A two-dimensional donor in a disc with a magnetic field and a flux line: Temple and Lehmann bounds

In effective atomic units, H = ½(−i∇ + A)² − 1/r acts in the 2D continuum region r < 0.5, with ψ = 0 at r = 0.5. The vector potential A_φ = 8r + (1/3)/r describes a uniform field B = 16 and a line of 1/3 flux quanta at the centre. States go as e^(imφ). The wave function is regular at r = 0. Enclose E, the lowest level with m = 0. Levels are counted within that sector.

Bounds, including intermediate ones, are rounded outwards (lower ones down, upper ones up). Gaps and percentages come from the printed numbers.

If E < ρ ≤ E₂, the second level, then (H − E)(H − ρ) ≥ 0. That gives Temple's E ≥ ⟨H⟩ − variance/(ρ − ⟨H⟩) whenever ⟨H⟩ < ρ. Here ½(m/r + A_φ)² = (1/18)/r² + 8/3 + 32r², so the kinetic energy has angular momentum 1/3. The terms 8/3 + 32r² are at least 8/3. Removing the wall at r = 0.5 lowers every level, to the Coulomb level n = 1/3 + 3/2 = 11/6, so E₂ ≥ −1²/(2·(11/6)²) + 8/3 ≥ 2.517. A share 0.099 of the kinetic energy holds −1/r above its level n = 5/6, −0.72/0.099. The other 0.901 sees the empty cavity, whose second level exceeds 72.78, so E₂ ≥ 0.901·72.78 − 0.72/0.099 + 8/3 ≥ 60.96. The tangent 1/r ≤ (7/288)/r² + 72/7 turns the empty cavity's Bessel order 1/3 into 1/4. That function's second positive zero exceeds 5.906, so E₂ ≥ 5.906²/0.5 − 72/7 + 8/3 ≥ 62.14. Rounding down, take ρ = 62.

Put r = ½x and write the radial function as r^(1/3) f(x). On 0 < x < 1,
  Hf = [−6x f″ − 10f′ − (6 − 8x − 24x³)f]/(3x).
The measure is x^(5/3) dx, and f needs f(1) = 0. The first three basis functions are
  f₁ = 1 − x,  Hf₁ = (4/3)/x + 14/3 − (8/3)x + 8x² − 8x³
  f₂ = x − x²,  Hf₂ = −(10/3)/x + 26/3 + (14/3)x − (8/3)x² + 8x³ − 8x⁴
  f₃ = x² − x³,  Hf₃ = −32/3 + 20x + (14/3)x² − (8/3)x³ + 8x⁴ − 8x⁵
i, j | ⟨fᵢ, fⱼ⟩ | ⟨fᵢ, Hfⱼ⟩ | ⟨Hfᵢ, Hfⱼ⟩
1, 1 | 27/616 | 339/476 | 159676939/11741730
1, 2 | 27/1309 | 109437/301070 | 623994655/68102034
2, 2 | 27/2380 | 2407737/7827820 | 946679183/48644310
1, 3 | 27/2380 | 430383/1956955 | ≈9.11251266
2, 3 | 27/3910 | 26014071/113503390 | 598553525/34051017
3, 3 | 27/5980 | 4026801/20636980 | ≈20.5407572

Alone, f₁ has ⟨H⟩ = 2486/153 ≈ 16.248 and variance 46.25. Subtracting 46.25/45.75 ≈ 1.011 gives E ≥ 15.23.
The 2×2 secular equation ε² − 91.4576ε + 1210.83 ≈ 0 has roots 16.060 and 75.399 (rounded up), so E ≤ 16.060. Lehmann's vector, which maximizes the Temple bound, is near
  f = 6f₁ − f₂ = 6 − 7x + x²,
  Hf = (34/3)/x + 58/3 − (62/3)x + (152/3)x² − 56x³ + 8x⁴,
with ⟨H⟩ ≈ 16.0867 and variance 38.648. Subtracting 38.648/45.913 ≈ 0.8418 gives E ≥ 15.244.
The 3×3 secular equation ε³ − 281.9640ε² + 18611.53ε − 229142.5 ≈ 0 has roots 15.947, 75.374 and 190.65 (rounded up), so E ≤ 15.947. Lehmann's vector is near
  f = 5f₁ + 2f₂ − 3f₃ = 5 − 3x − 5x² + 3x³,
  Hf = 218/3 − 64x + (62/3)x² − 16x³ − 40x⁴ + 24x⁵,
with ⟨H⟩ ≈ 15.9786 and variance 2.239. Subtracting 2.239/46.02 ≈ 0.0487 gives E ≥ 15.9299.

More polynomials close the gap, which is given relative to Δ = E₂ − E ≈ 55.2:
functions | Ritz upper | Temple with Ritz's vector | Lehmann lower | gap/Δ | seconds
1 | 16.3 | 15.2 | 15.2 | 0.020 | 0.001
2 | 16.06 | 15.15 | 15.26 | 0.014 | 0.002
3 | 15.947 | 15.885 | 15.930 | 3.1e-4 | 0.003
4 | 15.9425 | 15.9370 | 15.9402 | 4.2e-5 | 0.004
6 | 15.9422512 | 15.9422472 | 15.9422498 | 2.5e-8 | 0.007

The lower bound that each floor gives, with three functions (the last is min Hψ/ψ for a polynomial with one node):
floor | ρ | Lehmann
free atom | 2.517 | no bound
shared kinetic energy | 60.96 | 15.9292
inverse-square tangent | 62.14 | 15.9305
local energy | 71.1 | 15.9399
At ρ = 62, raising the lower bound from 15.930 to 15.9422498 closes 72% of the 3-function gap.

Local-energy bounds on the lowest level at five values of m:
m | lower | upper
1 | 46.199 | 46.200
0 | 15.942 | 15.943
−1 | 15.104 | 15.105
−2 | 30.430 | 30.431
−3 | 50.267 | 50.268
So E lies above the lowest level of m = −1, and below every level of m = 1, −2 and −3.